Stretching zero-point energy of tribromo(methyl)germane

Consider the 7 bonds of tribromo(methyl)germane (SMILES [CH3][Ge]([Br])([Br])[Br]), leaving out all other motion: 1, 2 and 3 are Ge–Br (2.326 Å, a = 1.41 Å⁻¹); 4 is C–Ge (1.952 Å, a = 1.52 Å⁻¹); 5, 6 and 7 are C–H (1.099 Å, a = 1.92 Å⁻¹). With Δrᵢ a bond's extension and aᵢ its Morse parameter, let xᵢ = aᵢΔrᵢ ∈ ℝ, pᵢ = −i∂/∂xᵢ and yᵢ = 1 − exp(−xᵢ). Wilson's kinetic matrix and B3LYP/def2-SVP force constants, rounded and without couplings under 0.4%, give symmetric matrices g and f. In cm⁻¹, H = p·gp + y·fy, with

p·gp = 0.878(p₁² + p₂² + p₃²) + 3.77p₄² + 66.8(p₅² + p₆² + p₇²) − 0.29(p₁p₂ + p₁p₃ + p₂p₃) − 0.34(p₁p₄ + p₂p₄ + p₃p₄) − 2.6(p₄p₅ + p₄p₆ + p₄p₇) − 3.6(p₅p₆ + p₅p₇ + p₆p₇),
y·fy = 25700(y₁² + y₂² + y₃²) + 28300y₄² + 37000(y₅² + y₆² + y₇²) + 2300(y₁y₂ + y₁y₃ + y₂y₃) + 520(y₁y₄ + y₂y₄ + y₃y₄) + 330(y₄y₅ + y₄y₆ + y₄y₇).

Bound its lowest eigenvalue E. All claims are about this model, not about experiment.

Bounds, including any figure marked "at least", are rounded outwards (lower ones down, upper ones up); within lower bounds, ε and d·η/2 are rounded up, and the bonds' energies down. The percentages below come from the printed numbers.

Uncoupled, each bond would be a Morse oscillator with energy √(gᵢᵢfᵢᵢ) − gᵢᵢ/4, in all 3·149.996 + 325.693 + 3·1555.432 = 5441.977. Since |2gᵢⱼpᵢpⱼ| ≤ ε(gᵢᵢpᵢ² + gⱼⱼpⱼ²) for ε = |gᵢⱼ|/√(gᵢᵢgⱼⱼ), and likewise for f, paying for the cross terms leaves the shares (0.574, 0.574, 0.574, 0.472, 0.864, 0.864, 0.864) of the gᵢᵢ and (0.9, 0.9, 0.9, 0.952, 0.994, 0.994, 0.994) of the fᵢᵢ. So E ≥ 3·107.84 + 218.5 + 3·1442.5 = 4869.52, and with one quantum in bond 1 the next level is at least 5084.44.

Completing a square with any vector field F(x) gives p·gp ≥ div F − F·g⁻¹F. Take F = N(y − η) for a matrix N with diagonal d, so that div F = Σdᵢ(1 − yᵢ), and put η = f⁻¹d/2. What remains is a quadratic form, and

E ≥ tr N − d·η/2 whenever f − Nᵀg⁻¹N ⪰ 0.

For N = diag(114.1, 114.1, 114.1, 210.4, 1492.3, 1492.3, 1492.3) that matrix has the pivots 9530, 8980, 8070, 14000, 3030, 2270, 4.64, and E ≥ 5029.6 − 45.80. The choice N = √(gf) makes the matrix vanish. Its trace is half the sum of the harmonic frequencies 250.9, 317.0, 317.0, 647.6, 3059.0, 3186.3, 3186.3, which before their rounding is at least 5482.025. It has d = (147.90, 147.90, 147.90, 323.35, 1571.65, 1571.65, 1571.65) and η = (0.00259, 0.00259, 0.00259, 0.00527, 0.0212, 0.0212, 0.0212), whose unrounded values give d·η/2 ≤ 51.442.

From above, take the product of exp(−bᵢ(1 − mᵢ)xᵢ + bᵢyᵢ), with b = (171.1, 171.1, 171.1, 86.64, 23.53, 23.53, 23.53) and means ⟨y⟩ = m = (0.00263, 0.00263, 0.00263, 0.00533, 0.0212, 0.0212, 0.0212). Its energy is 2694.91 (kinetic) + 2695.85 (variances) + 51.41 (m·fm). Ritz's method multiplies it by polynomials in y. Each distance below is to the best opposite bound, 5430.583 or 5430.608, relative to the anharmonic correction 51.442.

method | bound | distance | time
N diagonal | ≥ 4983.80 | 869% | 30 ms
N on bonds that meet (31 entries) | ≥ 5429.89 | 1.4% | 50 ms
N full (49 entries) | ≥ 5430.583 | 0.049% | 40 ms
degree 0 (1 function) | ≤ 5442.2 | 23% | 50 ms
degree 2 (36 functions) | ≤ 5430.99 | 0.79% | 60 ms
degree 4 (330 functions) | ≤ 5430.619 | 0.070% | 70 ms
degree 6 (1716 functions) | ≤ 5430.609 | 0.051% | 100 ms
degree 8 (6435 functions) | ≤ 5430.608 | 0.049% | 300 ms

Temple's inequality cannot start, since 5084.44 is 346 below the trial energy. So 5430.583 ≤ E ≤ 5430.608 for tribromo(methyl)germane, and the uncoupled value is too high by at least 11.

Forcing some entries of N to zero, and maximizing its trace again, shows what the 5 kinds of pair with the largest |NᵢⱼNⱼᵢ| are worth; the loss is the fall in the lower bound. Couplings are relative to the geometric mean of the diagonal, and the correlation of the y's is the Ritz state's.

pairs | bonds | in g | in f | correlation | loss
(5,6) (5,7) (6,7) | C–H, C–H | −0.027 | 0 | −0.014 | 130
(4,5) (4,6) (4,7) | C–Ge, C–H | −0.082 | 0.005 | −0.034 | 97
(1,2) (1,3) (2,3) | Ge–Br, Ge–Br | −0.165 | 0.045 | −0.110 | 62
(1,4) (2,4) (3,4) | Ge–Br, C–Ge | −0.093 | 0.010 | −0.050 | 38
(1,5) (1,7) (2,6) (2,7) (3,5) (3,6) | Ge–Br, C–H | 0 | 0 | −0.0002 | 0.24

For other masses, recalculate the full N, and the Ritz value at degree 8 with b and m adapted to the new g. A deuteron on bond 5 makes g₅₅ = 35.99 and 5018.971 ≤ E ≤ 5018.999.

Gaps and ratios use the printed bounds unless stated. Intermediate decimals and uncertified values are each rounded from full precision. The final lower bound is that of the full N, kept to eight decimals.